Interstitial ordering on the pyrochlore lattice, with a hard core and V₇

The infinite pyrochlore lattice has sites (0,0,0), (1,1,0), (1,0,1), (0,1,1), repeated with periods (2,2,0), (2,0,2) and (0,2,2), with metric R² = x² + y² + z². Each site has an occupation n = 0 or 1, and H = Σ V nᵢnⱼ, counting each pair once, with couplings labelled by symmetry class. No two particles may form a pair of class 1, 2, 3, 3′, 4 or 5. The particles model guest atoms in the octahedral sites of a spinel framework, ignoring any lower symmetry of the host.

class | R² | example | pairs per site
1 | 2 | (0,0,0) to (1,1,0) | 3
2 | 6 | (0,0,0) to (2,−1,1) | 6
3 | 8 | (0,0,0) to (−2,2,0), no site at its midpoint | 3
3′ | 8 | (0,0,0) to (2,2,0), a site at its midpoint | 3
4 | 10 | (0,0,0) to (−3,1,0) | 6
5 | 14 | (0,0,0) to (3,2,1) | 12
7 | 18 | (0,0,0) to (4,1,1) | 6

Bound the least energy per site E₀ at each filling θ from 0 to close packing, for V₇ = 1.

With spatial averages θ = ⟨n⟩ and P = ⟨nᵢnⱼ⟩, the energy per site is E = 6V₇P₇. An inequality that holds in every state of a small cluster can be averaged over all the cluster's symmetry images. That makes it a linear constraint on these moments in any configuration, periodic or not. Below, a, b, c, … are the values on a cluster's sites, in order, and brackets give the classes of their pairs. Coexisting domains of two structures attain the chord between their points (θ, E). Kanamori's method proves a chord to be E₀ by writing E minus the chord as a sum of nonnegative terms.

For V₇ = 1, E = 6P₇. A search of periodic cells suggests these structures, with moments (θ, P₇):
I: the empty lattice; (0, 0); E = 0
II: particles only at (0,1,1), with periods (4,0,0), (0,4,0), (0,0,4) (16-site cell); (1/16, 0); E = 0
III: particles only where 4x + z ≡ 0 mod 15 (60-site cell); (1/15, 1/45); E = 2/15

Chord I–II is exact, as E = 6P₇ ≥ 0.
On the 20-site cluster a (3,0,−1), b (2,1,−1), c (1,2,−1), d (3,−1,0), e (0,0,0), f (4,0,0), g (1,1,0), k (2,2,0), l (3,3,0), m (2,−1,1), o (1,0,1), p (0,1,1), r (4,1,1), s (3,2,1), t (1,−1,2), u (2,0,2), v (3,1,2), w (0,2,2), β (4,2,2), γ (3,0,3), add these lines, whose means follow the arrows:
  −2(a + b + c + d + f + g + k + m + o + p + r + s + t + u + v) → −30θ
  2fp → 2P₇
  2pr − 2wβ → 0, in a further class 6, with R² = 16
  2ct − (el + eγ) → 0, in a further class 7′, with R² = 18
Over 46 allowed states the least sum is −2, so L₁ = 1 − 15θ + P₇ ≥ 0.
On the 25-site cluster a (2,1,−1), b (1,2,−1), c (0,0,0), d (1,1,0), e (2,2,0), f (3,3,0), g (2,−1,1), k (1,0,1), l (0,1,1), m (4,1,1), o (−1,2,1), p (3,2,1), r (2,3,1), s (1,4,1), t (1,−1,2), u (2,0,2), v (−1,1,2), w (3,1,2), β (0,2,2), γ (1,3,2), ζ (3,0,3), η (2,1,3), κ (1,2,3), ξ (0,3,3), π (1,1,4), add:
  −14(f + ζ + ξ) − 18(c + d + e + k + l + p + r + u + w + β + γ + η + κ) → −276θ
  7(aζ + bξ + fg + fo + tξ + vζ) + 6(cm + cs + cπ) → 60P₇
  14(cf + cζ + cξ) + 10(fζ + fξ + ζξ) − 6(ms + mπ + sπ) − 18(av + bt + go) → 0, in class 7′
Over 102 allowed states the least sum is −18, so L₂ = 3 − 46θ + 10P₇ ≥ 0.
Chord II–III is not proved: E − (32θ − 109/52) = (11/26)L₁ + (29/52)L₂ ≥ 0 falls 5/52 short.
On (0,0,0), (4,1,1), (0,2,2) [ac excluded; ab, bc in class 7], the integer N = a−b+c has ⟨N⟩ = θ and ⟨N²⟩ = 3θ − 4P₇, so N(N−1) ≥ 0 gives L₃ = θ − 2P₇ ≥ 0.
Also 2/29 − θ = (2/29)L₁ + (1/29)L₃, so close packing lies between 1/15 and 2/29.

A linear program at fixed θ also bounds E₀, starting from the range that the one-site moment leaves each term alone (Fréchet's inequalities). The table gives its bound at the θ of II and III as larger clusters are admitted, and the worst gap there, relative to |E| = 2/15 of III.

θ | 1/16 | 1/15 | gap
each term alone (Fréchet) | 0 | 0 | 100%
plus L on ≤ 3 sites | 0 | 0 | 100%
plus L on ≤ 20 sites | 0 | 0 | 100%
plus L on ≤ 25 sites | 0 | 1/25 | 70%

The searches whose results were kept took 0.7 s, with candidate clusters and inequalities already listed.